11 repelling beads joined by 16 springs

Classical beads a to k move in a plane. Each of the springs ab, ae, bc, be, bi, cd, ce, ck, ef, fg, fi, fj, gh, gi, gk, ij has the energy r²/2, and each of the 55 pairs of beads adds 1/r, r being their distance. Springs can cross. Enclose the lowest energy E₀.

Bounds are rounded outwards (lower ones down, upper ones up), the best c down, and energies in other dimensions up. Unless stated otherwise, gaps come from the printed bounds, and shares of the gap are rounded so that they add up.

For any w > 0, 1/r ≥ m(w) − wr²/2 with m = (3/2)w^(1/3), and equality at w = 1/r³. Giving each pair a weight w leaves Σ m(w) plus a quadratic form in the positions, with the matrix Ω = L − L(w), where L is the springs' graph Laplacian and L(w) that of the weights. So Ω ⪰ 0 proves E₀ ≥ Σ m(w).

Equal weights. The degrees are 2, 4, 4, 1, 4, 4, 4, 1, 4, 2, 2, and det(λ − L) = λ(λ − 4)(λ − 6)(λ² − 4λ + 2)(λ² − 7λ + 7)(λ⁴ − 11λ³ + 39λ² − 52λ + 22). Its lowest nonzero root, 0.5858, must cover the eigenvalue 11w of L(w), so w = 0.05325 (rounded down) and E₀ ≥ 31.03.

Paths. There are 16, 23, 13, 3 pairs at graph distances D = 1, 2, 3, 4. Try w = c/D³. By Cauchy–Schwarz a pair's r² is at most D times the sum of r² along a shortest path, so it loads each spring there by c/D², shared equally among such paths. The loads, divided by c, are
bi ef: 1 + 5/4 + (7/2)/9 + 1/16 = 2.7014
ck gk: 1 + 4/4 + 3/9 + 1/16 = 2.3958
cd gh: 1 + 3/4 + 4/9 + 2/16 = 2.3194
bc ce fg gi: 1 + (7/2)/4 + (5/2)/9 + (1/2)/16 = 2.184
ab ae fj ij: 1 + (3/2)/4 + 2/9 + (1/2)/16 = 1.6285
be fi: 1 + 1/4 = 1.25
Loads up to 1 keep Ω ⪰ 0, so c ≈ 0.3702. The unrounded c gives m ≈ 1.0770, 0.5385, 0.3590, 0.2693 and E₀ ≥ 35.09. Testing Ω directly allows c = 0.4911, for 38.56.

Free weights. E is convex in the Gram matrix of the beads, so its minimum in 10 dimensions is easy to find, and its unrounded distances give the best w, here rounded down.
pairs | D | r | w | m | r in 2D
ab ae fj ij | 1 | 1.182 | 0.605 | 1.2687 | 1.02–1.33
bc ce fg gi | 1 | 1.351 | 0.405 | 1.1098 | 1.01–1.77
be fi | 1 | 0.950 | 1.16 | 1.5761 | 0.78
bi ef | 1 | 1.556 | 0.265 | 0.9635 | 1.43–1.68
cd gh | 1 | 1.368 | 0.39 | 1.0959 | 1.37
ck gk | 1 | 1.411 | 0.355 | 1.0621 | 1.42
ac gj | 2 | 2.018 | 0.121 | 0.7419 | 1.99
af ai bj ej | 2 | 2.467 | 0.0665 | 0.6077 | 2.44–2.74
bd de fh hi | 2 | 2.550 | 0.0603 | 0.5882 | 2.29–2.98
bf ei | 2 | 1.823 | 0.164 | 0.8211 | 1.73
bg cf ci eg | 2 | 2.356 | 0.0764 | 0.6365 | 2.26–2.58
bk ek fk ik | 2 | 2.143 | 0.101 | 0.6986 | 1.87–2.55
cg | 2 | 2.395 | 0.0727 | 0.6260 | 2.43
dk hk | 2 | 2.321 | 0.0799 | 0.6461 | 2.32
ad hj | 3 | 2.892 | 0.0413 | 0.5185 | 2.80
ag cj | 3 | 3.360 | 0.0263 | 0.4461 | 3.51
aj | 3 | 3.013 | 0.0365 | 0.4976 | 3.43
ak jk | 3 | 3.127 | 0.0326 | 0.4792 | 3.17
bh df di eh | 3 | 3.705 | 0.0196 | 0.4044 | 3.60–3.94
ch dg | 3 | 3.604 | 0.0213 | 0.4158 | 3.62
ah dj | 4 | 4.728 | 0.00946 | 0.3172 | 4.87
dh | 4 | 4.642 | 0.00999 | 0.3231 | 4.64
Ω has the diagonal 0.39, 1.077, 2.051, 0.288, 1.077, 1.077, 2.051, 0.288, 1.077, 0.39, 0.661, and exact elimination finds only the positive pivots 0.390, 0.677, 1.68, 0.09, 0.291, 0.193, 1.31, 0.005, 0.05, 0.002. So E₀ ≥ 40.86. Weights of 14 digits (<0.01 s) give 40.89, and with the best of 150 descents in 2D,
40.89 ≤ E₀ ≤ 41.70.

Relative to the upper bound, the gap is 26% with equal weights, 16% with paths, 7.5% with the best c and 1.9% with free weights. The relaxed optimum spans 3 dimensions (numerically), with Σx² = 20.6, 11.6, 0.902 along its principal axes. The trial has Σx² = 22.0, 12.7. Of the gap, from unrounded values, 7.9% is the quadratic form Ω, and the tangents lose 92.1%, led by the rows of bc (44.9%), be (15.0%) and ab (10.8%). The best energies found in 1D (50.69) and in 3D (40.90) obey the same bound.